Building Bazley's bound for ¹A₁g, ³E₁u and ¹E₁u in H₇⁵⁺ (centred hexagon, R = 1.25 bohr)

Two electrons move in the continuum around fixed nuclei: H(2), H(3), H(4), H(5), H(6) and H(7) go round a regular hexagon, at a distance R from H(1) at its centre, where R = 1.25. In atomic units Ĥ = h₁ + h₂ + 1/r₁₂, with h = −∇²/2 − 1/r_H(1) − 1/r_H(2) − 1/r_H(3) − 1/r_H(4) − 1/r_H(5) − 1/r_H(6) − 1/r_H(7). Energies omit the nuclear repulsion, 12·1/1.25 + 6·1/2.165 + 3·1/2.5 ≈ 13.571. The point group is D6h, with H(1) at (0, 0, 0) and H(2) at (1.25, 0, 0) and the others placed by symmetry. In each of the sectors ¹A₁g (totally symmetric), ³E₁u (transforming like x) and ¹E₁u, the levels are E₀ ≤ E₁ ≤ …, with each multiplet counted once. Which configurations carry the lower bound on E₀?

Bounds are rounded outwards (lower ones down, upper ones up). Gaps and percentages come from the printed numbers.

The states of h below −1.16 are counted by the eigenvalues above 1 of its Birman–Schwinger kernel. Expanding that in 1428 Sturmians, with a bound on the rest, shows that eigenvalue number 29 is at most 0.985, so there are only 28: 5×a₁g + 4×e₁u + 3×a₂u + 2×e₂g + 2×e₁g + b₁u + b₂u + e₂u. Gaussian orbitals |i⟩ approximate those, and b₁u + b₂u + 2×a₁g + e₂g + e₁g + e₁u more, marked °, allow for correlation. Bounds on their residuals prove h ≥ Σ eᵢ|i⟩⟨i| − 1.16(1 − P), where P projects on all 38. These are the main ones used below, with their radius about the centre of charge, their mean inverse distance from each kind of centre (which shows where they sit) and their e:

orbital | √⟨r²⟩ | ⟨1/r_H(1)⟩ | ⟨1/r_H(2)⟩ | e
1a₁g | 1.04 | 1.41 | 0.81 | −5.064
1e₁u | 1.43 | 0.84 | 0.79 | −3.901
1a₂u | 1.57 | 0.80 | 0.60 | −3.040
2a₁g | 1.82 | 1.04 | 0.64 | −2.832
1e₂g | 1.8 | 0.66 | 0.71 | −2.782
1e₁g | 2.1 | 0.56 | 0.52 | −2.185
3a₁g | 2.2 | 0.55 | 0.49 | −2.149
2e₁u | 2.7 | 0.50 | 0.45 | −1.961
4a₁g | 3.4 | 0.54 | 0.38 | −1.608
2e₂g | 3.4 | 0.37 | 0.38 | −1.485
4e₁u | 4.5 | 0.32 | 0.29 | −1.191
6a₁g° | 2.6 | 1.42 | 0.59 | −0.859
5e₁u° | 2.8 | 0.87 | 0.61 | −0.514

Without repulsion a configuration has its bare energy, the sum of its e. A state with an electron outside P is only known to lie above −5.064 − 1.16 = −6.224, a ceiling on every bound from these orbitals. Bazley's projection restores part of the repulsion: by Cauchy–Schwarz, 1/r₁₂ is at least the operator that is (Q r₁₂ Q)⁻¹ on a set Q of configurations and 0 elsewhere, so that replacement lowers every level. A bound is set either by an eigenvalue of the matrix inside Q or by something left outside. Q starts from the lowest configuration. Each later step adds the lowest one outside if that holds the bound down, and otherwise the one that gains most at that step. The first few give a certificate: with their bare energies D on a diagonal and a rounded matrix M ≥ Q r₁₂ Q, completing squares in D + M⁻¹ − x leaves as many negative ones as there are eigenvalues below x. That is done with the exact M⁻¹ and shown rounded, without terms under 0.0005, and rounding M and x can leave it a little below the table's row for the same configurations. The conclusions use each table's last row, and not these short certificates.

¹A₁g has 7·8/2 (a₁g⊗a₁g) + 5·6/2 (e₁u⊗e₁u) + 3·4/2 (a₂u⊗a₂u) + 3·4/2 (e₂g⊗e₂g) + 3·4/2 (e₁g⊗e₁g) + 2·3/2 (b₁u⊗b₁u) + 2·3/2 (b₂u⊗b₂u) + 1·2/2 (e₂u⊗e₂u) = 68 configurations. From above, 128 correlated Gaussians give −9.2488, which leaves 0.8792 to recover from bare (1a₁g)².

added to Q | its bare energy | bound set by | E₀ ≥ | recovered
(1a₁g)² | −5.064 − 5.064 = −10.128 | Q's matrix | −9.388 | 84.2%
1a₁g 2a₁g | −5.064 − 2.832 = −7.896 | Q's matrix | −9.353 | 88.1%
(1e₁u)² | −3.901 − 3.901 = −7.802 | Q's matrix | −9.330 | 90.8%
1e₁u 2e₁u | −3.901 − 1.961 = −5.862 | Q's matrix | −9.325 | 91.3%
(1a₂u)² | −3.040 − 3.040 = −6.080 | Q's matrix | −9.320 | 91.9%
(2a₁g)² | −2.832 − 2.832 = −5.664 | Q's matrix | −9.317 | 92.2%
1a₁g 4a₁g | −5.064 − 1.608 = −6.672 | Q's matrix | −9.314 | 92.6%
all 68 |  | Q's matrix | −9.283 | 96.1%

For the first three, with x = −9.331:

rows of M | rows of M⁻¹, to four decimals | diagonal of D + M⁻¹ − x
1.352  −0.395  0.361 | 0.8171  0.1452  −0.1311 | 0.0201
−0.395  1.859  −0.403 | 0.1452  0.5911  0.1031 | 2.0261
0.361  −0.403  1.803 | −0.1311  0.1031  0.6039 | 2.1329

The quadratic form is about 2.133(v₃ − 0.061v₁ + 0.048v₂)² + 2.021(v₂ + 0.075v₁)² + 0.0007v₁². Outside Q nothing is below 1a₁g 3a₁g at −7.213, so E₀ ≥ −9.331, against the table's −9.330.

³E₁u has 7·5 (a₁g⊗e₁u) + 5·3 (e₁u⊗e₂g) + 3·3 (a₂u⊗e₁g) + 3·2 (e₂g⊗b₁u) + 3·2 (e₂g⊗b₂u) + 3·1 (e₁g⊗e₂u) = 74 configurations. From above, 128 correlated Gaussians give −8.3790, which leaves 0.5860 to recover from bare 1a₁g 1e₁u.

added to Q | its bare energy | bound set by | E₀ ≥ | recovered
1a₁g 1e₁u | −5.064 − 3.901 = −8.965 | Q's matrix | −8.437 | 90.1%
1e₁u 2a₁g | −3.901 − 2.832 = −6.733 | Q's matrix | −8.419 | 93.2%
1e₁u 1e₂g | −3.901 − 2.782 = −6.683 | Q's matrix | −8.412 | 94.4%
1a₁g 2e₁u | −5.064 − 1.961 = −7.025 | Q's matrix | −8.407 | 95.2%
1e₁u 4a₁g | −3.901 − 1.608 = −5.509 | Q's matrix | −8.405 | 95.6%
2a₁g 2e₁u | −2.832 − 1.961 = −4.793 | Q's matrix | −8.403 | 95.9%
1e₁u 6a₁g° | −3.901 − 0.859 = −4.760 | Q's matrix | −8.402 | 96.1%
all 74 |  | Q's matrix | −8.388 | 98.5%

For the first three, with x = −8.413:

rows of M | rows of M⁻¹, to four decimals | diagonal of D + M⁻¹ − x
1.893  −0.420  −0.286 | 0.5594  0.0956  0.0657 | 0.0074
−0.420  2.303  0.224 | 0.0956  0.4551  −0.0354 | 2.1351
−0.286  0.224  2.110 | 0.0657  −0.0354  0.4866 | 2.2166

The quadratic form is about 2.217(v₃ + 0.030v₁ − 0.016v₂)² + 2.135(v₂ + 0.045v₁)² + 0.0011v₁². Outside Q nothing is below 1a₁g 2e₁u at −7.025, so E₀ ≥ −8.413, against the table's −8.412.

¹E₁u has 7·5 (a₁g⊗e₁u) + 5·3 (e₁u⊗e₂g) + 3·3 (a₂u⊗e₁g) + 3·2 (e₂g⊗b₁u) + 3·2 (e₂g⊗b₂u) + 3·1 (e₁g⊗e₂u) = 74 configurations. From above, 128 correlated Gaussians give −8.1081, which leaves 0.8569 to recover from bare 1a₁g 1e₁u.

added to Q | its bare energy | bound set by | E₀ ≥ | recovered
1a₁g 1e₁u | −5.064 − 3.901 = −8.965 | Q's matrix | −8.241 | 84.5%
1e₁u 1e₂g | −3.901 − 2.782 = −6.683 | Q's matrix | −8.215 | 87.5%
1a₁g 2e₁u | −5.064 − 1.961 = −7.025 | Q's matrix | −8.196 | 89.7%
1a₁g 5e₁u° | −5.064 − 0.514 = −5.578 | Q's matrix | −8.190 | 90.4%
1a₁g 4e₁u | −5.064 − 1.191 = −6.255 | Q's matrix | −8.180 | 91.6%
1a₂u 1e₁g | −3.040 − 2.185 = −5.225 | Q's matrix | −8.177 | 92.0%
1e₁u 2e₂g | −3.901 − 1.485 = −5.386 | Q's matrix | −8.174 | 92.3%
all 74 |  | Q's matrix | −8.148 | 95.3%

For the first three, with x = −8.197:

rows of M | rows of M⁻¹, to four decimals | diagonal of D + M⁻¹ − x
1.381  −0.363  −0.355 | 0.7828  0.1306  0.0949 | 0.0148
−0.363  2.074  0.140 | 0.1306  0.5056  −0.0089 | 2.0196
−0.355  0.140  2.735 | 0.0949  −0.0089  0.3784 | 1.5504

The quadratic form is about 2.020(v₂ + 0.065v₁ − 0.004v₃)² + 1.550(v₃ + 0.062v₁)² + 0.0005v₁². Outside Q nothing is below 1e₁u 2a₁g at −6.733, so E₀ ≥ −8.197, against the table's −8.196.

Taking out of the full Q every configuration with an orbital of one symmetry lowers the bounds by:

orbitals | ¹A₁g | ³E₁u | ¹E₁u
a₁g | 0.845 (to bare (1a₁g)²) | 0.577 (to bare 1a₁g 1e₁u) | 0.817 (to bare 1a₁g 1e₁u)
e₁u | 0.043 | 0.577 (to bare 1a₁g 1e₁u) | 0.817 (to bare 1a₁g 1e₁u)
e₂g | 0.004 | 0.011 | 0.041
a₂u | 0.006 | 0.002 | 0.007
e₁g | 0.001 | 0.002 | 0.007
b₁u | under 0.001 | under 0.001 | 0.003
b₂u | under 0.001 | under 0.001 | 0.001
e₂u | under 0.001 | under 0.001 | under 0.001

The full bounds took 29 s. In the vector that attains each (uncertified), the slack comes from the projected repulsion and from replacing h by e. Those two parts reach from the unrounded bound up to that vector's own true energy, and so need not add up to the gap to the Gaussians' upper bound. That gap is also given relative to the ionization energy (the ion's ground energy, from a separate trial function, less this level's upper bound: −5.063 + 9.248 = 4.185 for ¹A₁g, −5.063 + 8.379 = 3.316 for ³E₁u, −5.063 + 8.108 = 3.045 for ¹E₁u).

sector | leading weights | true − projected repulsion | ⟨h₁ + h₂⟩ − bare | gap
¹A₁g | (1a₁g)² 0.979, 1a₁g 2a₁g 0.010, (1e₁u)² 0.0077 | 0.8324 − 0.7954 = 0.0370 | 0.0034 | 0.0342 (0.82%)
³E₁u | 1a₁g 1e₁u 0.993, 1e₁u 2a₁g 0.0030, 1a₁g 2e₁u 0.0015 | 0.5680 − 0.5618 = 0.0062 | 0.0029 | 0.0090 (0.27%)
¹E₁u | 1a₁g 1e₁u 0.981, 1a₁g 2e₁u 0.0082, 1e₁u 1e₂g 0.0069 | 0.8196 − 0.7746 = 0.0450 | 0.0034 | 0.0399 (1.3%)